Casimir bounds for Cu₃Ni₃ as a face-sharing double cubane

Sites 1, 2, 4 are Cu²⁺ (s = 1/2); sites 3, 5, 6 are Ni²⁺ (s = 1). H = Σ J Sᵢ·Sⱼ over 11 bonds (model values, cm⁻¹):
J = 40 on 1–2, 1–4, 2–4
J = 20 on 1–3, 1–5, 1–6, 2–3, 2–5, 2–6, 3–4
J = −8 on 5–6
Bound E₀, the lowest of its 216 energies, by splitting H into solvable pieces.

Bounds are rounded outwards (lower ones down, upper ones up). Gaps, the slack and its shares come from the printed numbers.

If H is a sum of pieces, E₀ is at least the sum of their lowest eigenvalues. S(A) sums the spins on the sites A, so S(A)² = Σ s(s+1) + 2Σ Sᵢ·Sⱼ. Two such spins of sizes a and b, coupled to c (written a ⊗ b → c), have S(A)·S(B) = [c(c+1) − a(a+1) − b(b+1)]/2. Images are under the 4 symmetries generated by (5 6) and (1 2).

Minimizing each bond, E₀ ≥ −3×40×(1/2)×(1/2 + 1) − 7×20×(1/2)×(1 + 1) − 8×1×1 = −238. That would need S₁·S(2…6) = −2×0.75 − 3×1 = −4.5, below its minimum −2.5.

A star is a site with some of its neighbours. A linear program shares the couplings among stars:
  20 S₁·S(2…6) ≥ −20×(1/2)×(4 + 1) = −50; likewise S₂·S(1,3,4,5,6)
  20 S₄·S(1,2,3) ≥ −20×(1/2)×(2 + 1) = −30
  −8 S₅·S₆ ≥ −8×1×1 = −8
Pairs in several pieces get their full J: 2×20 = 40 on 1–2, 1–4 (and pairs equivalent by symmetry). So E₀ ≥ −2×50 − 30 − 8 = −138. No weights do better: ⟨Sᵢ·Sⱼ⟩ = −0.25 on 1–2; −0.5 on 1–3, 1–4, 2–3, 2–4, 3–4; −0.625 on 1–5, 1–6, 2–5, 2–6; 1 on 5–6 obeys all such inequalities at this energy. But it makes S(1,2,3,4)² = 4.25 + 2×(−0.25 − 5×0.5) = −1.25, below its minimum 0.75.

Adding triangles and tetrahedra:
  10 S(1,2,3,4)² ≥ 10×(1/2)×(3/2) = 7.5
  20 S₁·S(5,6) ≥ −20×(1/2)×(2 + 1) = −30; likewise S₂·S(5,6)
  10 S(1,2,4)² ≥ 10×(1/2)×(3/2) = 7.5
  −8 S₅·S₆ ≥ −8×1×1 = −8
Pairs in several pieces get their full J: 2×20 = 40 on 1–2, 1–4 (and pairs equivalent by symmetry). Subtract the squares' s(s+1) terms, 60×0.75 + 10×2 = 65. So E₀ ≥ 7.5 − 2×30 + 7.5 − 8 − 65 = −118. Bicliques such as S(1,2)·S(3,4,5,6) gain nothing.

S(A)², S(B)² and S(A)·S(B) commute, so mixed pieces are solvable too, bonded or not:
  4 S₁·S(2…6) + (1/3) S(2…6)² is least at 1/2 ⊗ 3 → 5/2: 4×(−2) + (1/3)×12 = −4 [2 images]
  12 S(1,2,4)·S(3,5,6) + 16 S(1,2,4)² + S(3,5,6)² is least at 3/2 ⊗ 3 → 3/2: 12×(−6) + 16×(15/4) + 12 = 0
  (10/3) S₁·S(3,4,5,6) + (5/21) S(3,4,5,6)² is least at 1/2 ⊗ 7/2 → 3: (10/3)×(−9/4) + (5/21)×(63/4) = −15/4 [2 images]
  −(30/7) S₅·S(3,4) + (10/7) S(3,4)² is least at 1 ⊗ 3/2 → 5/2: −(30/7)×(3/2) + (10/7)×(15/4) = −15/14 [2 images]
  −10 S₄·S₅ ≥ −10×(1/2)×1 = −5; likewise S₄·S₆
  −(86/7) S₅·S₆ ≥ −(86/7)×1×1 = −86/7
Pairs in several pieces get their full J: 32 + 2×4 = 40 on 1–2; 12 + 4 + 10/3 + 2/3 = 20 on 1–3, 1–5; 32 + 4 + 10/3 + 2/3 = 40 on 1–4; 12 + 2×20/7 + 2×2/3 + 2×10/21 = 20 on 3–4; 2 + 2×2/3 + 2×10/21 − 30/7 = 0 on 3–5; 12 + 2×2/3 + 2×10/21 − 30/7 − 10 = 0 on 4–5; 2 + 2×2/3 + 2×10/21 − 86/7 = −8 on 5–6 (and pairs equivalent by symmetry). Subtract the squares' s(s+1) terms, (158/3)×(3/4) + (65/7)×2 = 813/14. So E₀ ≥ −2×4 − 2×15/4 − 2×15/14 − 2×5 − 86/7 − 813/14 = −98.

Any state's mean energy bounds E₀ from above. A collinear state with 3, 4, 5, 6 down frustrates 1–2, 3–4 and gives −8×10 − 8 + 2×10 = −68. In a coupled state Sᵢ acts as gᵢS(A) (projection theorem), with g = 1 at first. Joining A to B adds the energy K times the product S(A)·S(B), where K = Σ J gᵢgⱼ over the bonds between them:
  Align S(1,2) to 1: g = 1/2, inner bonds 40×0.25 = 10.
  Align S(3,4,5,6) to 7/2: g = 1/7 for s = 1/2 and 2/7 for s = 1, inner bonds 20×0.5 − 8×1 = 2.
  S(1,2) with S(3,4,5,6), 1 ⊗ 7/2 → 5/2: product (8.75 − 2 − 15.75)/2 = −4.5, K = 6×20×(2/7)×(1/2) + 2×40×(1/7)×(1/2) = 160/7, energy −720/7.
So E₀ ≤ 10 + 2 − 720/7 = −636/7, with S = 5/2.

method | certified E₀ | relative gap to −93.455
11 bonds | ≥ −238.000 | 155%
+ 68 stars | ≥ −138.000 | 48%
+ 10 triangles and tetrahedra | ≥ −118.000 | 26%
+ 15 bicliques | ≥ −118.000 | 26%
10 pieces as above | ≥ −98.000 | 4.9%
SDP, ⟨O†O⟩ ≥ 0 for O linear in the spins (8 moments, <0.1 s) | ≥ −168.475 | 80%
SDP, O quadratic (39 moments, <0.1 s) | ≥ −94.113 | 0.70%
collinear | ≤ −68.000 | 27%
coupled | ≤ −90.857 | 2.8%
diagonalization (blocks ≤ 17, <0.1 s) | −93.456 to −93.455 | 0

Uncertified ⟨Sᵢ·Sⱼ⟩, averaged over images, in the ground state (coupled state in brackets): 0.250 (0.250) on 1–2, −0.555 (−0.643) on 1–3, −0.430 (−0.321) on 1–4, −0.597 (−0.643) on 1–5, 0.445 (0.500) on 3–4, 1.000 (1.000) on 5–6. The last split's slack, −93.455 + 98 = 4.545, divides among its pieces by how far their means in that state (from unrounded correlations) exceed their minima:
piece | mean | minimum | share with images
12 S(1,2,4)·S(3,5,6) + 16 S(1,2,4)² + S(3,5,6)² | 2.82 | 0 | 62%
−10 S₄·S₅ | −4.58 | −5 | 18%
4 S₁·S(2…6) + (1/3) S(2…6)² | −3.76 | −4 | 11%
(10/3) S₁·S(3,4,5,6) + (5/21) S(3,4,5,6)² | −3.58 | −3.75 | 7%
−(30/7) S₅·S(3,4) + (10/7) S(3,4)² | −1.041 | −15/14 | 1%
−(86/7) S₅·S₆ | −86/7 | −86/7 | 0%
Rounding makes the shares total 99%.

Diagonalization finds S = 5/2 for the ground state. It puts other total spins, led by 3/2, above −89.428, so at least 4.027 cm⁻¹ higher.